The low levels of Li₂H₃⁸⁺ as a piece of the simple cubic lattice

Nuclei 1–5, of charges 3, 1, 1, 1, 3, are fixed at (0,0,0), (1,0,0), (1,0,1), (1,1,1) and (2,1,1), in units of 0.5. An electron in ℝ³, at distances r₁, …, r₅ from them, has H = −½Δ − 3/r₁ − 1/r₂ − 1/r₃ − 1/r₄ − 3/r₅ in atomic units. Which levels lie below −5.445, and in what order?

Bounds are rounded outwards (lower ones down, upper ones up). Gaps come from the printed bounds.

The point group C₂ makes the sites within {1,5} and {2,4} equivalent. Its 2 symmetry sectors are named here by a function that belongs to each, about the centroid, (s) being the invariant one. The second level of (s) is called 2(s). One s orbital on each of the 5 sites spans 3×(s) and 2×(x), and the 15 p orbitals span 7×(s) and 8×(x).

The table gives the distances Rᵢⱼ and, from their unrounded values, the potential of the other charges Zⱼ and ⟨H⟩ (rounded up) in each nucleus's own 1s orbital.
site | to 1 | to 2 | to 3 | to 4 | to 5 | Σ Zⱼ/Rᵢⱼ | 1s energy
1 | 0 | 0.5 | 0.707 | 0.866 | 1.22 | 7.02 | −11.1
2 | 0.5 | 0 | 0.5 | 0.707 | 0.866 | 12.9 | −7.23
3 | 0.707 | 0.5 | 0 | 0.5 | 0.707 | 12.5 | −7.25

By Birman–Schwinger, the levels below −(3.3)²/2 are as many as the eigenvalues above 3.3 of Σ ZᵢPᵢₙ/n, where Zᵢ is site i's charge and Pᵢₙ projects on its shell n of Sturmians (hydrogen orbitals with exponent 3.3) in the inner product of −½Δ + 5.445. Past shell N, replacing 1/n by 0 can only lower that count, and by 1/(N+1) only raise it. The larger count is finite once 9/(N+1) < 3.3, from N = 2 on. Interval arithmetic gives these numbers of levels in each sector, and of states in all:
N | (s) | (x) | states | time
2 | 1–5 | 1–5 | 2–10 | 30 ms
3 | 2–4 | 2 | 4–6 | 30 ms
4 | 2–3 | 2 | 4–5 | 40 ms
6 | 3 | 2 | 5 | 0.1 s
So exactly 5 states, not counting spin, lie below −5.445.

Moving the exponent from 3.3 until a count changes encloses each level E.
level | N=4 (0.2 s) | N=6 (0.5 s) | N=10 (7.1 s) | functions | last gap/(−E)
1(s) | [−12.97, −12.46] | [−12.86, −12.69] | [−12.809, −12.768] | 965 | 0.3%
2(s) | [−7.11, −6.65] | [−6.96, −6.84] | [−6.918, −6.893] | 965 | 0.4%
3(s) | [−6.46, −5.41] | [−6.23, −5.93] | [−6.145, −6.078] | 965 | 1%
1(x) | [−11.1, −9.8] | [−10.73, −10.35] | [−10.630, −10.535] | 960 | 0.9%
2(x) | [−6.95, −6.70] | [−6.902, −6.855] | [−6.8920, −6.8851] | 960 | 0.1%
Of 6 pairs of levels in different sectors, these columns order 5, 5 and 6. N = 10 proves 1(s) < 1(x) < 2(s) < 2(x) < 3(s).

The first excitation, to 1(x), costs between 2.13 and 2.28.

With all lengths times 2, N = 10 gives 1(s) in [−8.35, −8.13], 1(x) in [−8.17, −7.89], 2(s) in [−6.13, −5.97], 2(x) in [−5.036, −5.009] and 3(s) in [−4.799, −4.782]. These enclosures don't show that any pair changes order.